⁵⁰Mn in the s1/2–d3/2–f7/2 shell model with a surface delta force

⁵⁰Mn is modelled as eleven protons and eleven neutrons outside an inert ²⁸Si core, in the finite basis of the orbits 1s1/2, 0d3/2 and 0f7/2 at ε = 0, 1.3 and 3.6 MeV. They interact only through the surface delta force −4πA δ(Ω₁₂), with all radial integrals set to 1 and A = 0.7 MeV for pairs of isospin 0 and 0.5 MeV for isospin 1. Bound the ground-state energy E, the lowest of 12,412 levels.

After allowing for any numerical error, bounds are rounded outwards (lower ones down, upper ones up). Gaps come from the printed numbers.

Some diagonal elements of the interaction V, in MeV:
d3/2–d3/2, J = 0…3: −1.00, −0.84, −0.20, −0.84
d3/2–f7/2, J = 2…5: −2.40, −0.80, −0.53, −1.02 (T = 0) and 0, −0.19, 0, −0.61 (T = 1)
f7/2–f7/2, J = 0…7: −2.00, −1.47, −0.48, −0.69, −0.23, −0.66, −0.12, −1.14
Between J = 0 pairs in s1/2, d3/2, f7/2, V ≈ [−0.50, −0.71, −1.00; −0.71, −1.00, −1.41; −1.00, −1.41, −2.00].

Average over all determinants of protons (s1/2)² (d3/2)⁴ (f7/2)⁵, neutrons (s1/2)² (d3/2)⁴ (f7/2)⁵. Pair counts times means of the unrounded V, isospin 0 then 1, are 3·(−0.700) + 3·(−0.500) for s1/2–s1/2, 8·(−1.050) + 24·(−0.250) for s1/2–d3/2, 10·(−1.050) + 30·(−0.250) for s1/2–f7/2, 10·(−0.840) + 18·(−0.333) for d3/2–d3/2, 20·(−1.050) + 60·(−0.250) for d3/2–f7/2 and 14.0625·(−0.933) + 30.9375·(−0.286) for f7/2–f7/2. With Σε = 46.4, this centroid gives E ≤ −61.96.

H is the sum over 231 pairs of V + (ε₁ + ε₂)/21, whose lowest eigenvalues, with their (J, T), are at least −3.274 (0⁺, 1), −2.987 (1⁺, 0), −2.167 (2⁻, 0), −1.680 (4⁻, 0), −1.194 (3⁻, 0), −1.162 (1⁺, 0), −0.911 (3⁺, 0), −0.894 (2⁺, 1), −0.800 (7⁺, 0) and −0.785 (5⁻, 0). So E ≥ 231·(−3.274) ≥ −756.30. By Yang's bound one pair state holds at most 22·8/(2·28) = 22/7 pairs, so filling the multiplets gives E ≥ (66/7)·(−3.274) + (66/7)·(−2.987) + (110/7)·(−2.167) + (198/7)·(−1.680) + 22·(−1.194) + (66/7)·(−1.162) + 22·(−0.911) + (330/7)·(−0.894) + (330/7)·(−0.800) + (143/7)·(−0.785) ≥ −293.77.

Minimizing ⟨H⟩ over two-body density matrices that obey necessary conditions gives a lower bound. Coupled to good angular momentum, the matrix has 47 entries. D, Q and G require ⟨O†O⟩ ≥ 0 for O = aa, a†a† and a†a, and T1 and T2 require ⟨O†O + OO†⟩ ≥ 0 for a†a†a† and a†a†a, in blocks labelled by the rank, parity and isospin of O. Where a row's optimum clearly violates a block not yet imposed, one is named.
conditions | blocks, largest size | E ≥ | gap | violated eigenvalue | time
D | 18, 4 | −756.29 | 10566% | G(1⁺, 0): −18 | 20 ms
DQ | 36, 4 | −101.11 | 501% | G(1⁺, 0): −1.1 | 40 ms
DG | 42, 5 | −77.84 | 144% | Q(3⁻, 0): −0.35 | 60 ms
DQG | 60, 5 | −72.83 | 67% | T2(3/2⁻, 1/2): −0.15 | 50 ms
+T1 | 93, 13 | −72.83 | 67% | T2(3/2⁻, 1/2): −0.15 | 0.2 s
+T2 | 132, 38 | −70.69 | 34% | – | 0.5 s
From above, Hartree–Fock (0.2 s) gives −64.55 and diagonalization in the better parity sector (6,240 states, 2 s) gives −68.47. So −70.69 ≤ E ≤ −68.47 MeV, with the lower bound from the +T2 row, whose own certificate isn't printed. Gaps to that upper bound are shares of 6.51 MeV, the trial state's gain below the centroid.

In the trial state, the DQG certificate's squares make up its gap of 4.36 MeV (G 72%, Q 28%). Of its 24 G blocks, these matter most. Listed, from unrounded values, are the lowest eigenvalue at the DQ optimum, the MeV lost if the block is dropped, its squares' value in the trial state, and the main transitions in its leading square.
block | eigenvalue | loss | value | transitions
(0⁺, 1) | 0.33 | 5.8 | 1.40 | 50% f7/2→f7/2, 28% s1/2→s1/2, 22% d3/2→d3/2
(1⁺, 0) | −1.06 | 3.2 | 0.11 | 94% d3/2→d3/2
(3⁺, 0) | −1.06 | 1.6 | 0.11 | 99% f7/2→f7/2
(1⁺, 1) | −0.18 | 0.99 | 0.91 | 33% f7/2→f7/2, 23% d3/2→d3/2, 20% d3/2→s1/2
(3⁻, 0) | −0.81 | 0.71 | 0.26 | 63% f7/2→s1/2, 20% s1/2→f7/2, 10% f7/2→d3/2
(5⁺, 0) | −1.06 | 0.61 | 0.15 | 100% f7/2→f7/2
(2⁻, 1) | −0.13 | 0.014 | 0.18 | 74% f7/2→d3/2, 26% d3/2→f7/2

The orbits' occupations (uncertified), and the number of pairs in the fullest J = 0 isotriplet, with I the total spin:
optimum | s1/2 | d3/2 | f7/2 | pairs | ⟨I²⟩
DQ | 3.50 | 6.74 | 11.76 | 16.62 | −287.6
DQG | 3.70 | 6.95 | 11.35 | 4.06 | 0.2
+T1 | 3.70 | 6.95 | 11.35 | 4.06 | 0.2
+T2 | 3.78 | 7.26 | 10.96 | 3.93 | 1.7
Hartree–Fock | 4.00 | 8.00 | 10.00 | 3.00 | 30.7
diagonalization | 3.84 | 7.45 | 10.71 | 3.87 | 0.0

The lowest level of each of these spins, with the same H, has these two lower bounds and upper bound:
I | DQG | +T2 | E ≤
0 | −72.83 | −70.34 | −68.47
1 | −72.81 | −70.69 | −67.34
2 | −72.73 | −70.61 | −66.79
3 | −72.60 | −70.45 | −66.81
4 | −72.42 | −70.21 | −66.04
5 | −72.19 | −69.90 | −66.76
6 | −71.90 | −69.51 | −66.03
These figures can't order I = 1, 2, 3, 4, 5 or 6 against I = 0.